Bounds on the lowest ²A₁ and ⁴B₂ levels of LiH₅⁵⁺ (centred trigonal bipyramid, R = 1.5 bohr)

Three electrons move in the continuum around fixed nuclei: H(2) and H(3) are the poles of a trigonal bipyramid and Li, H(4) and H(5) its equator, all at a distance R from H(1) at its centre, where R = 1.5. In atomic units Ĥ = h₁ + h₂ + h₃ + 1/r₁₂ + 1/r₁₃ + 1/r₂₃, with h = −∇²/2 − 1/r_H(1) − 1/r_H(2) − 1/r_H(3) − 3/r_Li − 1/r_H(4) − 1/r_H(5). Energies omit the nuclear repulsion, 4·1/1.5 + 3/1.5 + 4·1/2.1213 + 2·3/2.1213 + 1/2.5981 + 2·3/2.5981 + 1/3 ≈ 12.408. The point group is C2v, with H(1) at (0, 0, −0.38), H(2) at (0, 1.50, −0.38), Li at (0, 0, 1.13) and H(4) at (1.30, 0, −1.13) and the others placed by symmetry. In each of the sectors ²A₁ (totally symmetric) and ⁴B₂ (transforming like y), the levels are E₀ ≤ E₁ ≤ …, with each multiplet counted once. Enclose E₀.

Bounds are rounded outwards (lower ones and ρ down, upper ones up). Percentage gaps come from the printed numbers.

The simplest bound unites the centres. With the hydrogen-like g_A = −∇²/2 − 8/r_A, h = (1/8)g_H(1) + (1/8)g_H(2) + (1/8)g_H(3) + (3/8)g_Li + (1/8)g_H(4) + (1/8)g_H(5), so dropping the repulsion and filling each g's shells gives at least −72 for doublets (1s² 2s) and −48 for quartets (1s 2s 2p). The states of h below −1.48 are counted by the eigenvalues above 1 of its Birman–Schwinger kernel. Expanding that in 1710 Sturmians, with a bound on the rest, shows that eigenvalue number 28 is at most 0.975, so there are only 27: 12×a₁ + 6×b₂ + 6×b₁ + 3×a₂. Gaussian orbitals |i⟩ approximate those, and 4×a₁ + 2×b₁ + b₂ more allow for correlation. Bounds on their residuals prove h ≥ Σ eᵢ|i⟩⟨i| − 1.48(1 − P), where P projects on all 34. These are the main ones used below, with their radius about the centre of charge, their mean inverse distance from each kind of centre (which shows where they sit) and their e:

orbital | √⟨r²⟩ | ⟨1/r_H(1)⟩ | ⟨1/r_H(2)⟩ | ⟨1/r_Li⟩ | ⟨1/r_H(4)⟩ | e
1a₁ | 1.21 | 0.71 | 0.48 | 2.95 | 0.40 | −6.920
2a₁ | 1.15 | 1.41 | 0.67 | 0.78 | 0.65 | −4.741
1b₂ | 1.56 | 0.75 | 0.81 | 0.64 | 0.48 | −3.829
1b₁ | 1.60 | 0.75 | 0.51 | 0.62 | 0.68 | −3.649
3a₁ | 1.8 | 0.77 | 0.52 | 0.66 | 0.72 | −3.239
4a₁ | 2.0 | 0.73 | 0.69 | 0.61 | 0.42 | −3.092
2b₂ | 1.9 | 0.58 | 0.59 | 0.75 | 0.43 | −2.899
5a₁ | 2.0 | 0.56 | 0.58 | 0.62 | 0.50 | −2.781
1a₂ | 2.1 | 0.54 | 0.51 | 0.47 | 0.47 | −2.513

Without repulsion a configuration has its bare energy, the sum of its e. Bazley's projection restores part of the repulsion: by Cauchy–Schwarz, 1/r₁₂ is at least the operator that is (Q r₁₂ Q)⁻¹ on a set Q of orbital pairs and 0 elsewhere. One use of it is to split Ĥ into pairs, as half the sum of hᵢ + hⱼ + 2/rᵢⱼ. Each term is then above −10.488 (³A₁) as a triplet and −11.051 (¹A₁) as a singlet. That gives (3/4)(−10.488 − 11.051) ≥ −16.155 for doublets, which have on average 3/2 pairs of each kind, and (3/2)(−10.488) ≥ −15.732 for quartets, whose three pairs are all triplets. With the three projected repulsions kept together, a state with an electron outside P is only known to lie above the other two electrons' bound plus that electron's −1.48. That is a ceiling on the bounds, at −12.320 − 1.48 = −13.800 for doublets and −11.056 − 1.48 = −12.536 for quartets. With all pairs in Q, the sectors with the lowest bounds are:

sector | lowest configuration | bare | configurations | E₀ ≥
²A₁ | (1a₁)² 2a₁ | −6.920 − 6.920 − 4.741 = −18.581 | 3648 | −15.832
²B₂ | (1a₁)² 1b₂ | −6.920 − 6.920 − 3.829 = −17.669 | 3183 | −15.047
²B₁ | (1a₁)² 1b₁ | −6.920 − 6.920 − 3.649 = −17.489 | 3352 | −14.942
²A₂ | (1a₁)² 1a₂ | −6.920 − 6.920 − 2.513 = −16.353 | 2907 | −13.975
⁴B₂ | 1a₁ 2a₁ 1b₂ | −6.920 − 4.741 − 3.829 = −15.490 | 1476 | −13.800
⁴B₁ | 1a₁ 2a₁ 1b₁ | −6.920 − 4.741 − 3.649 = −15.310 | 1544 | −13.645
⁴A₁ | 1a₁ 2a₁ 3a₁ | −6.920 − 4.741 − 3.239 = −14.900 | 1560 | −13.262
⁴A₂ | 1a₁ 1b₂ 1b₁ | −6.920 − 3.829 − 3.649 = −14.398 | 1404 | −12.811

The next bare energies in ²A₁ are (1a₁)² 3a₁ at −17.079, (1a₁)² 4a₁ at −16.932 and (1a₁)² 5a₁ at −16.621. The next bare energies in ⁴B₂ are 1a₁ 2a₁ 2b₂ at −14.560, 1a₁ 1b₂ 3a₁ at −13.988 and 1a₁ 1b₂ 4a₁ at −13.841. With Q limited to pairs of the lowest orbitals (79 s in all), the ceiling and the first two levels' bounds are:

orbitals | ²A₁ ceiling | E₀ ≥ | E₁ ≥ | ⁴B₂ ceiling | E₀ ≥ | E₁ ≥
2 | −13.963 | −16.062 | −15.723 | −12.581 | −14.931 | −14.001
3 | −13.962 | −16.061 | −15.722 | −12.581 | −14.001 | −13.898
4 | −13.961 | −16.059 | −15.721 | −12.581 | −14.001 | −13.898
6 | −13.946 | −16.013 | −15.248 | −12.557 | −13.977 | −13.868
9 | −13.928 | −15.991 | −15.033 | −12.554 | −13.847 | −13.228
13 | −13.916 | −15.976 | −14.699 | −12.551 | −13.827 | −13.088
27 | −13.899 | −15.949 | −14.661 | −12.545 | −13.815 | −12.902
30 | −13.875 | −15.912 | −14.624 | −12.541 | −13.810 | −12.896
34 | −13.800 | −15.832 | −14.544 | −12.536 | −13.800 | −12.876

For a normalized ψ of K symmetrized correlated Gaussians, λ = ⟨Ĥ⟩ is an upper bound and r = (Ĥ − λ)ψ is the residual. If λ < ρ ≤ E₁, then (Ĥ − E₀)(Ĥ − ρ) ≥ 0, which gives Temple's E₀ ≥ λ − ‖r‖²/(ρ − λ). Even with half its kinetic energy, h is certified to stay above −13.9. So with T the electrons' kinetic energy and any s > 0, Ĥ + c ≥ (T + s)/2 for c = 41.7 + s/2. Dividing the product by Ĥ + c discounts the residual's short wavelengths, and gives the weighted bound E₀ ≥ λ − μ(ρ + c)/(ρ − λ) for a certified μ ≥ 2⟨r|(T + s)⁻¹|r⟩. Both norms are rounded up far enough to cover the rounding of λ.

²A₁ has ρ = −14.544, s = 10 and c = 46.7:

K | λ | ‖r‖² | μ | Temple's bound | weighted bound | seconds
1 | −14.772 | 41.5 | 1.21 | −196.8 | −185.425 | 0.2
2 | −15.353 | 37.0 | 0.424 | −61.1 | −32.207 | 0.4
4 | −15.504 | 26.2 | 0.189 | −42.8 | −21.835 | 1
8 | −15.582 | 19.8 | 0.0897 | −34.7 | −18.361 | 2.2
16 | −15.624 | 14.4 | 0.0486 | −29.0 | −17.072 | 6.2
32 | −15.644 | 8.48 | 0.0155 | −23.36 | −16.098 | 25
64 | −15.650 | 4.78 | 0.00517 | −19.98 | −15.801 | 92

In the last row ρ − λ = 1.106, so the weighted bound subtracts 0.00517·32.156/1.106 ≤ 0.151.

⁴B₂ has ρ = −12.876, s = 10 and c = 46.7:

K | λ | ‖r‖² | μ | Temple's bound | weighted bound | seconds
1 | −12.927 | 26.0 | 0.989 | −522.8 | −668.848 | 0.2
2 | −13.478 | 25.2 | 0.366 | −55.4 | −34.043 | 0.5
4 | −13.629 | 18.0 | 0.141 | −37.6 | −19.963 | 1.0
8 | −13.699 | 12.5 | 0.0721 | −28.9 | −16.663 | 2.8
16 | −13.741 | 7.49 | 0.0313 | −22.40 | −14.965 | 8.9
32 | −13.756 | 5.50 | 0.0122 | −20.01 | −14.225 | 30
64 | −13.761 | 3.18 | 0.00419 | −17.36 | −13.922 | 99

In the last row ρ − λ = 0.885, so the weighted bound subtracts 0.00419·33.824/0.885 ≤ 0.161.

Here are the lower bounds together. In brackets is each one's gap to the best upper bound, relative to the ionization energy (the ion's ground energy, from a separate trial function, less this level's upper bound: −12.177 + 15.650 = 3.473 for ²A₁) and the mean electron repulsion (1.617 for ⁴B₂).

method | ²A₁ | ⁴B₂
united centres | −72 (1623%) | −48 (2117%)
bare | −18.581 (84%) | −15.490 (107%)
pairs | −16.155 (15%) | −15.732 (122%)
Bazley, 34 orbitals | −15.832 (5.2%) | −13.800 (2.4%)
Temple | −19.98 (125%) | −17.36 (223%)
weighted | −15.801 (4.3%) | −13.922 (10%)
E₀ ∈ | [−15.801, −15.650] | [−13.800, −13.761]

⁴B₂ − ²A₁ is in [1.850, 2.040], and the first row whose bound on ⁴B₂ proves that order is "bare". Adding at least 12.408 for the centres puts ²A₁ above −3.393, at least 4.329 above separated ground-state Li⁺ + H + H⁺ + H⁺ + H⁺ + H⁺ (at most −(3 − 5/16)² − 1/2 ≤ −7.722, by a screened 1s² trial function). Adding at least 12.408 for the centres puts ⁴B₂ above −1.392, at least 4.108 above separated ground-state Li²⁺ + H + H + H⁺ + H⁺ + H⁺ (−9/2 − 1/2 − 1/2 = −5.5). The lowest doublet is ²A₁, as the same methods give ²B₂ ≥ −15.047, ²B₁ ≥ −14.942 and ²A₂ ≥ −13.975. The lowest quartet is ⁴B₂, as the same methods give ⁴B₁ ≥ −13.645, ⁴A₁ ≥ −13.262 and ⁴A₂ ≥ −12.811. The last trial functions have these means, which are not bounds (Σ runs over the electrons or their pairs, and equivalent centres are averaged):

state | kinetic energy | r₁₂ | Σ1/rᵢⱼ | Σ1/r_H(1) | Σ1/r_H(2) | Σ1/r_Li | Σ1/r_H(4)
²A₁ | 8.322 | 1.65 | 2.663 | 2.680 | 1.641 | 5.891 | 1.500
⁴B₂ | 6.872 | 2.10 | 1.617 | 2.660 | 1.997 | 4.172 | 1.541